Three proposed lower bounds for three attracting masses, 5, 9 and 9

In the 3D continuum (ħ = 1), three particles with masses 5, 9 and 9 have
H = p₁²/10 + p₂²/18 + p₃²/18 − 2/r₁₂ − 3/r₁₃ − 2/r₂₃.
E is the bottom of the spectrum at zero total momentum, with no exchange symmetry imposed.
Test these claims.
(a) Replace each −g/r by its tangent in r², −3g/(2d) + gr²/(2d³), with g/d³ = 7mᵢmⱼ. All six modes then have frequency √161, so E ≥ 3√161 − 1.5·(1260^(1/3) + 2835^(1/3) + 2268^(1/3)).
(b) With reduced masses 45/14, 45/14 and 9/2, no pair can lie below its own ground state, so E ≥ −45/7 − 405/28 − 9.
(c) The local energy of exp(−45r₁₂/7 − 135r₁₃/14 − 9r₂₃) is −837/28 − (1215/98)·cos θ₁ − (45/7)·cos θ₂ − (135/14)·cos θ₃, with θᵢ the angle at i. A triangle's cosines sum to at most 3/2, at 60°, so E ≥ −837/28 − (1215/98 + 45/7 + 135/14)/2.

Final and intermediate bounds are rounded outwards (lower ones down, upper ones up) unless marked otherwise, with their coefficients rounded in the safe direction. The gap comes from the printed bounds.

1. A trial state. Any state's mean energy bounds E from above. Put r₁₂ = x + y, r₁₃ = x + z, r₂₃ = y + z, with volume r₁₂r₁₃r₂₃ dx dy dz. For the weight exp(−αx − βy − γz), let Π = αβγ. In units of 1/Π³, the overlap (the integral of 1) is 2(α + β + γ)(αβ + αγ + βγ) − 4Π, and the integral of 1/r₁₂ is 2α²β² + (α + β + γ)Π. By parts, ψ = e^(−F) has ⟨p²⟩ = ⟨∇²F⟩/2. Take ψ = exp(−r₁₂ − 3r₁₃/2 − 3r₂₃/2).
ψ² has (α, β, γ) = (5, 5, 6), Π = 150 and overlap 2·16·85 − 4·150 = 2120. 1/r₁₂ gives 2·25² + 2400 = 3650, 1/r₁₃ gives 2·30² + 2400 = 4200 and 1/r₂₃ gives 2·30² + 2400 = 4200.
Then p₁² gives 3650 + (3/2)·4200 = 9950, p₂² gives 3650 + (3/2)·4200 = 9950 and p₃² gives (3/2)·4200 + (3/2)·4200 = 12600. The kinetic energy is 0.1·9950 + (1/18)·9950 + (1/18)·12600 = 20230/9 and the net attraction is 2·3650 + 3·4200 + 2·4200 = 28300.
Multiplying the exponents by λ gives ⟨H⟩ ≤ 1.0603λ² − 13.349λ. At λ ≈ 6.295, E ≤ −13.349²/(4·1.0603) ≤ −42.01.

2. A bound that holds. Each of these momenta is conjugate to its pair's separation, and is squared using p₁ + p₂ + p₃ = 0:
k₁₂ = 0.54p₁ − 0.46p₂, k₁₂² = 0.54p₁² + 0.46p₂² − 0.2484p₃²
k₁₃ = 0.6p₁ − 0.4p₃, k₁₃² = 0.6p₁² − 0.24p₂² + 0.4p₃²
k₂₃ = 0.6p₂ − 0.4p₃, k₂₃² = −0.24p₁² + 0.6p₂² + 0.4p₃²
The kinetic energy is at least 0.0858k₁₂² + 0.118k₁₃² + 0.074k₂₃², term by term:
p₁²: 0.54·0.0858 + 0.6·0.118 − 0.24·0.074 ≤ 0.1
p₂²: 0.46·0.0858 − 0.24·0.118 + 0.6·0.074 ≤ 1/18
p₃²: −0.2484·0.0858 + 0.4·0.118 + 0.4·0.074 ≤ 1/18
As ak² − g/r ≥ −g²/(4a), E ≥ −(4/0.0858 + 9/0.118 + 4/0.074)/4 ≥ −44.24.

3. The claims.
(a) comes to −19.08 (rounded down), and is false: the trial state lies at least 22.93 below it. −1/r is concave in r², so its tangents lie above it, and the number is an upper bound.
(b) comes to −29.90 (rounded down), and is false: the trial state lies at least 12.11 below it. At zero total momentum the pairs' kinetic energies add up to the total only with the weights (mᵢ + mⱼ)/23, which are 14/23, 14/23 and 18/23.
(c) comes to about −44.13, which the bounds here don't decide. The argument fails. With unequal weights the equilateral triangle isn't the worst: the cosine terms reach ((1215/98)·(135/14)/(45/7) + (1215/98)·(45/7)/(135/14) + (135/14)·(45/7)/(1215/98))/2 ≈ 15.93, not 14.23.

Result: −44.24 ≤ E ≤ −42.01. The gap is 5.3% of the trial state's total binding, 42.01.